Anticommuting sets for a cluster–Ising model on an open ladder of three rungs

Each site has a spin ½ with Pauli matrices X, Y, Z, and a string is a product of these. Enclose the lowest eigenvalue E₀ of
  (a) H = −2X₁Z₂Z₃ − 2Z₁X₂Z₄ − 2Z₁X₃Z₄Z₅ − 2Z₂Z₃X₄Z₆ − 2Z₃X₅Z₆ − 2Z₄Z₅X₆ + Z₁Z₂ + 3Z₁Z₃ + 3Z₂Z₄ + Z₃Z₄ + 3Z₃Z₅ + 3Z₄Z₆ + Z₅Z₆
  (b) H = −X₁Z₂Z₃ − Z₁X₂Z₄ − Z₁X₃Z₄Z₅ − Z₂Z₃X₄Z₆ − Z₃X₅Z₆ − Z₄Z₅X₆ − 3Y₁Y₂ − 2Y₁Y₃ − 2Y₂Y₄ − 3Y₃Y₄ − 2Y₃Y₅ − 2Y₄Y₆ − 3Y₅Y₆

Bounds are rounded outwards (lower ones down, upper ones up). Percentages come from the rounded numbers as printed.

(a) Giving each term its own lowest eigenvalue, E₀ ≥ −27. These terms anticommute:
  X₁Z₂Z₃ with Z₁Z₂, Z₁Z₃
  Z₁X₂Z₄ with Z₁Z₂, Z₂Z₄
  Z₁X₃Z₄Z₅ with Z₁Z₃, Z₃Z₄, Z₃Z₅
  Z₂Z₃X₄Z₆ with Z₂Z₄, Z₃Z₄, Z₄Z₆
  Z₃X₅Z₆ with Z₃Z₅, Z₅Z₆
  Z₄Z₅X₆ with Z₄Z₆, Z₅Z₆
A sum Σ aP of mutually anticommuting strings squares to Σ a², so it is at least −√(Σ a²). Splitting the terms into such groups,
  3Z₁Z₃ − 2X₁Z₂Z₃ ≥ −√(9 + 4) = −√13
  −2Z₁X₂Z₄ + 3Z₂Z₄ ≥ −√(4 + 9) = −√13
  Z₃Z₄ − 2Z₁X₃Z₄Z₅ ≥ −√(1 + 4) = −√5
  3Z₃Z₅ − 2Z₃X₅Z₆ ≥ −√(9 + 4) = −√13
  −2Z₄Z₅X₆ + Z₅Z₆ ≥ −√(4 + 1) = −√5
  −2Z₂Z₃X₄Z₆ + 3Z₄Z₆ ≥ −√(4 + 9) = −√13
  Z₁Z₂ ≥ −1
and E₀ ≥ −1 − 2√5 − 4√13 ≥ −19.8944.

Putting a = ⟨P⟩ gives Σ⟨P⟩² ≤ 1 on any such set. These inequalities can be added with weights, even where the sets overlap. The weighted sets
  5 × {X₁Z₂Z₃, Z₁Z₃}
  2 × {Z₁X₂Z₄, Z₁Z₂}
  3 × {Z₁X₂Z₄, Z₂Z₄}
  1 × {Z₁X₃Z₄Z₅, Z₁Z₃}
  1 × {Z₁X₃Z₄Z₅, Z₃Z₄}
  3 × {Z₁X₃Z₄Z₅, Z₃Z₅}
  3 × {Z₂Z₃X₄Z₆, Z₂Z₄}
  1 × {Z₂Z₃X₄Z₆, Z₃Z₄}
  5 × {Z₄Z₅X₆, Z₄Z₆}
  1 × {Z₂Z₃X₄Z₆, Z₄Z₆}
  3 × {Z₃X₅Z₆, Z₃Z₅}
  2 × {Z₃X₅Z₆, Z₅Z₆}
add up to 5⟨X₁Z₂Z₃⟩² + 5⟨Z₁X₂Z₄⟩² + 5⟨Z₁X₃Z₄Z₅⟩² + 5⟨Z₂Z₃X₄Z₆⟩² + 5⟨Z₃X₅Z₆⟩² + 5⟨Z₄Z₅X₆⟩² + 2⟨Z₁Z₂⟩² + 6⟨Z₁Z₃⟩² + 6⟨Z₂Z₄⟩² + 2⟨Z₃Z₄⟩² + 6⟨Z₃Z₅⟩² + 6⟨Z₄Z₆⟩² + 2⟨Z₅Z₆⟩² ≤ 30. By Cauchy–Schwarz, with each squared coupling divided by its coefficient in that sum,
  ⟨H⟩² ≤ 30·(4/5 + 4/5 + 4/5 + 4/5 + 4/5 + 4/5 + 1/2 + 9/6 + 9/6 + 1/2 + 9/6 + 9/6 + 1/2) = 369,
so E₀ ≥ −3√41 ≥ −19.2094.

For an upper bound, take these blocks side by side (unnormalized, with Z = 1 on ↑):
  |↑↑⟩ + 7|↑↓⟩ + |↓↓⟩ on sites 1 and 3, with ⟨Z₁⟩ = 49/51, ⟨Z₃⟩ = −49/51, ⟨X₁Z₃⟩ = −14/51, ⟨Z₁X₃⟩ = 14/51, ⟨Z₁Z₃⟩ = −47/51
  |↑↑⟩ + 7|↓↑⟩ − |↓↓⟩ on sites 2 and 4, with ⟨Z₂⟩ = −49/51, ⟨Z₄⟩ = 49/51, ⟨X₂Z₄⟩ = ⟨Z₂X₄⟩ = 14/51, ⟨Z₂Z₄⟩ = −47/51
  |↑↑⟩ + 5|↑↓⟩ + |↓↓⟩ on sites 5 and 6, with ⟨Z₅⟩ = 25/27, ⟨Z₆⟩ = −25/27, ⟨X₅Z₆⟩ = −10/27, ⟨Z₅X₆⟩ = 10/27, ⟨Z₅Z₆⟩ = −23/27
A term's mean is the product of its parts' means in the blocks. This gives ⟨H⟩ = −2·(−14/51)·(−49/51) − 2·(49/51)·(14/51) − 2·(14/51)·(49/51)·(25/27) − 2·(14/51)·(−49/51)·(−25/27) − 2·(−49/51)·(−10/27) − 2·(49/51)·(10/27) + (49/51)·(−49/51) + 3·(−47/51) + 3·(−47/51) + (−49/51)·(49/51) + 3·(−49/51)·(25/27) + 3·(49/51)·(−25/27) − 23/27 ≤ −17.0203.

Hence −19.2094 ≤ E₀ ≤ −17.0203, a gap of 13% of the trial energy's depth below the spectrum's mean (at 0). Numerically (uncertified) E₀ ≈ −17.7510, so the lower bound has 67% of the slack. In the numerical ground state the sets have Σ⟨P⟩² ≈ 0.93, 0.79, 0.93, 0.80, 0.81, 0.80, 0.80, 0.81, 0.93, 0.80, 0.93, 0.79. Equality in the bound would need, among other things, ⟨Z₁X₃Z₄Z₅⟩ ≈ 0.62, ⟨Z₂Z₃X₄Z₆⟩ ≈ 0.62 and ⟨X₁Z₂Z₃⟩ ≈ 0.62, where that state has 0.40, 0.40 and 0.54.

(b) Term by term, E₀ ≥ −23. These terms anticommute:
  X₁Z₂Z₃ with Y₂Y₄, Y₃Y₄, Y₃Y₅
  Z₁X₂Z₄ with Y₁Y₃, Y₃Y₄, Y₄Y₆
  Z₁X₃Z₄Z₅ with Y₁Y₂, Y₂Y₄, Y₄Y₆, Y₅Y₆
  Z₂Z₃X₄Z₆ with Y₁Y₂, Y₁Y₃, Y₃Y₅, Y₅Y₆
  Z₃X₅Z₆ with Y₁Y₃, Y₃Y₄, Y₄Y₆
  Z₄Z₅X₆ with Y₂Y₄, Y₃Y₄, Y₃Y₅
Grouping the terms,
  −3Y₁Y₂ − Z₁X₃Z₄Z₅ ≥ −√(9 + 1) = −√10
  −X₁Z₂Z₃ − 2Y₂Y₄ ≥ −√(1 + 4) = −√5
  −2Y₁Y₃ − Z₃X₅Z₆ ≥ −√(4 + 1) = −√5
  −Z₁X₂Z₄ − 3Y₃Y₄ ≥ −√(1 + 9) = −√10
  −2Y₃Y₅ − Z₄Z₅X₆ ≥ −√(4 + 1) = −√5
  −Z₂Z₃X₄Z₆ − 3Y₅Y₆ ≥ −√(1 + 9) = −√10
  −2Y₄Y₆ ≥ −2
and E₀ ≥ −2 − 3√5 − 3√10 ≥ −18.1951.

The weighted sets
  3 × {Z₁X₂Z₄, Y₁Y₃}
  2 × {X₁Z₂Z₃, Y₂Y₄}
  2 × {X₁Z₂Z₃, Y₃Y₄}
  1 × {Z₁X₂Z₄, Y₃Y₄}
  4 × {Z₁X₃Z₄Z₅, Y₁Y₂}
  1 × {Z₄Z₅X₆, Y₂Y₄}
  3 × {Z₄Z₅X₆, Y₃Y₅}
  1 × {Z₃X₅Z₆, Y₃Y₄}
  3 × {Z₃X₅Z₆, Y₄Y₆}
  4 × {Z₂Z₃X₄Z₆, Y₅Y₆}
add up to 4⟨X₁Z₂Z₃⟩² + 4⟨Z₁X₂Z₄⟩² + 4⟨Z₁X₃Z₄Z₅⟩² + 4⟨Z₂Z₃X₄Z₆⟩² + 4⟨Z₃X₅Z₆⟩² + 4⟨Z₄Z₅X₆⟩² + 4⟨Y₁Y₂⟩² + 3⟨Y₁Y₃⟩² + 3⟨Y₂Y₄⟩² + 4⟨Y₃Y₄⟩² + 3⟨Y₃Y₅⟩² + 3⟨Y₄Y₆⟩² + 4⟨Y₅Y₆⟩² ≤ 24. By Cauchy–Schwarz,
  ⟨H⟩² ≤ 24·(1/4 + 1/4 + 1/4 + 1/4 + 1/4 + 1/4 + 9/4 + 4/3 + 4/3 + 9/4 + 4/3 + 4/3 + 9/4) = 326,
so E₀ ≥ −√326 ≥ −18.0555.

For an upper bound, take these blocks side by side:
  6|↑↑↑⟩ + (1 − 6i)|↑↑↓⟩ + (1 − 6i)|↑↓↑⟩ − 6|↑↓↓⟩ + (1 − 6i)|↓↑↑⟩ − 6|↓↑↓⟩ − 6|↓↓↑⟩ + (−1 + 6i)|↓↓↓⟩ on sites 1, 2 and 3, with ⟨Y₂⟩ = ⟨Y₃⟩ = −72/73, ⟨Z₃⟩ = ⟨Z₁X₂⟩ = ⟨Z₁X₃⟩ = ⟨Z₂Z₃⟩ = 0, ⟨Y₁Y₂⟩ = ⟨Y₁Y₃⟩ = 1, ⟨X₁Z₂Z₃⟩ = 12/73
  6|↑↑↑⟩ + (1 − 6i)|↑↑↓⟩ + (1 − 6i)|↑↓↑⟩ − 6|↑↓↓⟩ + (1 − 6i)|↓↑↑⟩ − 6|↓↑↓⟩ − 6|↓↓↑⟩ + (−1 + 6i)|↓↓↓⟩ on sites 4, 5 and 6, with ⟨Y₄⟩ = ⟨Y₅⟩ = −72/73, ⟨Z₄⟩ = ⟨X₄Z₆⟩ = ⟨Z₄Z₅⟩ = ⟨X₅Z₆⟩ = 0, ⟨Y₄Y₆⟩ = ⟨Y₅Y₆⟩ = 1, ⟨Z₄Z₅X₆⟩ = 12/73
This gives ⟨H⟩ = −12/73 − 12/73 − 3 − 2 − 2·(−72/73)·(−72/73) − 3·(−72/73)·(−72/73) − 2·(−72/73)·(−72/73) − 2 − 3 ≤ −17.1382.

Hence −18.0555 ≤ E₀ ≤ −17.1382, a gap of 5.4% of the trial energy's depth below the spectrum's mean (at 0). Numerically E₀ ≈ −17.6553, so the upper bound has 56% of the slack. In the ground state the sets have Σ⟨P⟩² ≈ 0.99, 0.99, 0.93, 0.93, 0.99, 0.99, 0.99, 0.93, 0.99, 0.99. Equality in the bound would need, among other things, ⟨Z₁X₃Z₄Z₅⟩ ≈ 0.33, ⟨Z₂Z₃X₄Z₆⟩ ≈ 0.33 and ⟨Y₃Y₄⟩ ≈ 1.00, where that state has 0.09, 0.09 and 0.92.